Building the Kantorovich potential of four electrons on 10 sites of a Lieb lattice

A finite lattice model has four electrons, at most two per site. The sites are A (0,0), B (0,1), C (2,1), D (0,2), E (1,2), F (2,2), G (3,2), H (4,2), J (2,3), K (2,4):

  A
  B   C
  D E F G H
      J
      K

The Coulomb pair energy 100/r is rounded to w = 100, 71, 50, 45, 35, 33, 32, 28, 25, 24, 22 at squared distances r² = 1, 2, 4, 5, 8, 9, 10, 13, 16, 17, 20. A pair on one site has w = 300. The mean occupations are ρ = A 0.2, B 0.6, C 0.2, D 0.6, E 0.6, F 0.6, G 0.4, H 0.2, J 0.4, K 0.2. A plan is a mixture of configurations (lists of occupied sites) with these means, and V is the least mean repulsion of any plan. No quantum state with these occupations has less.

The pair energies are
    A   B   C   D   E   F   G   H   J   K
A 300 100  45  50  45  35  28  22  28  22
B     300  50 100  71  45  32  24  35  28
C         300  45  71 100  71  45  50  33
D             300 100  50  33  25  45  35
E                 300 100  50  33  71  45
F                     300 100  50 100  50
G                         300 100  71  45
H                             300  45  35
J                                 300 100
K                                     300

Given any potential u on the sites, call a configuration's repulsion minus its sum of u its net energy. If c is the lowest of the 615 net energies, averaging gives V ≥ c + Σ u_i ρ_i. Start from u = 0. The lowest configuration is ADHK, so V ≥ c = 50 + 22 + 22 + 25 + 35 + 35 = 189.

If every lowest configuration has at most k electrons in a set S, but ρ(S) > k, raising u on S by δ gains δ(ρ(S) − k), until a fuller configuration ties. Each step scans many sets for an S with a large gain. It lists the configurations that are lowest, then one that ties with them soonest and its present net energy. A site written twice counts double, and is raised by 2δ.
1. S = BDEF has ρ = 2.4 but gets 1 from ADHK. ADFH has 2 there, at 232, so δ = 43. Now u = (0, 43, 0, 43, 43, 43, 0, 0, 0, 0), c = 146, V ≥ 249.2.
2. S = CDEFGJ has ρ = 2.8 but gets at most 2 from ADFH, ADHK, BFHK. CDGJ has 4 there, at 315 − 43 = 272, so δ = 126/2 = 63. Now u = (0, 43, 63, 106, 106, 106, 63, 0, 63, 0), c = 20, V ≥ 299.6.
3. S = BEF has ρ = 1.8 but gets at most 1 from ADFH, CDGJ. BDFH has 2 there, at 294 − 43 − 106 − 106 = 39, so δ = 19. Now u = (0, 62, 63, 106, 125, 125, 63, 0, 63, 0), c = 1, V ≥ 314.8.
4. S = ABCEJK has ρ = 2.2 but gets 1 from ADFH, BDFH. BEGJ has 3 there, at 330 − 62 − 125 − 63 − 63 = 17, so δ = 16/2 = 8. Now u = (8, 70, 71, 106, 133, 125, 63, 0, 71, 8), c = −7, V ≥ 324.4.
5. S = BCDEFJK has ρ = 3.2 but gets at most 3 from ADFH, BDFH, BEGJ. BDFK has 4 there, at 308 − 70 − 106 − 125 − 8 = −1, so δ = 6. Now u = (8, 76, 77, 112, 139, 131, 63, 0, 77, 14), c = −25, V ≥ 325.6.
6. S = AC has ρ = 0.4 but gets none from BDFH, BDFK, BEGJ. ADFK has 1 there, at 242 − 8 − 112 − 131 − 14 = −23, so δ = 2. Now u = (10, 76, 79, 112, 139, 131, 63, 0, 77, 14), c = −25, V ≥ 326.4.
7. S = CFG has ρ = 1.2 but gets 1 from ADFK, BDFH, BDFK, BEGJ, CDEJ. CDEG has 2 there, at 370 − 79 − 112 − 139 − 63 = −23, so δ = 2. Now u = (10, 76, 81, 112, 139, 133, 65, 0, 77, 14), c = −27, V ≥ 326.8.
8. S = ABCEF has ρ = 2.2 but gets 2 from ADFK, BDFH, BDFK, BEGJ, CDEG, CDEJ, CDFK. BCEJ has 3 there, at 348 − 76 − 81 − 139 − 77 = −25, so δ = 2. Now u = (12, 78, 83, 112, 141, 135, 65, 0, 77, 14), c = −31, V ≥ 327.2.
9. S = DEFFGJ has ρ = 3.2 but gets at most 3 from ADFK, BCEJ, BDFH, BDFK, BEFH, BEGJ, CDEG, CDEJ, CDFK. BDFG has 4 there, at 360 − 78 − 112 − 135 − 65 = −30, so δ = 1. Now u = (12, 78, 83, 113, 142, 137, 66, 0, 78, 14), c = −34, V ≥ 327.4.

The lowest configurations can now be mixed into ρ, and such a plan attains the bound:
probability | configuration | repulsion | sum of u
0.2 | ADFK | 50 + 35 + 22 + 50 + 35 + 50 = 242 | 276
0.2 | BDFG | 100 + 45 + 32 + 50 + 33 + 100 = 360 | 394
0.2 | BEFH | 71 + 45 + 24 + 100 + 33 + 50 = 323 | 357
0.2 | BEGJ | 71 + 32 + 35 + 50 + 71 + 71 = 330 | 364
0.2 | CDEJ | 45 + 71 + 50 + 100 + 45 + 71 = 382 | 416
Hence V = 0.2·242 + 0.2·360 + 0.2·323 + 0.2·330 + 0.2·382 = 327.4, which is 391.32 below the mean field, ½Σ_ij w_ij ρ_i ρ_j = 718.72. Relative to that 391.32, the gap was 35% initially, 7.1% after step 2, 0.46% after step 5, 0.15% after step 7 and 0.051% after step 8.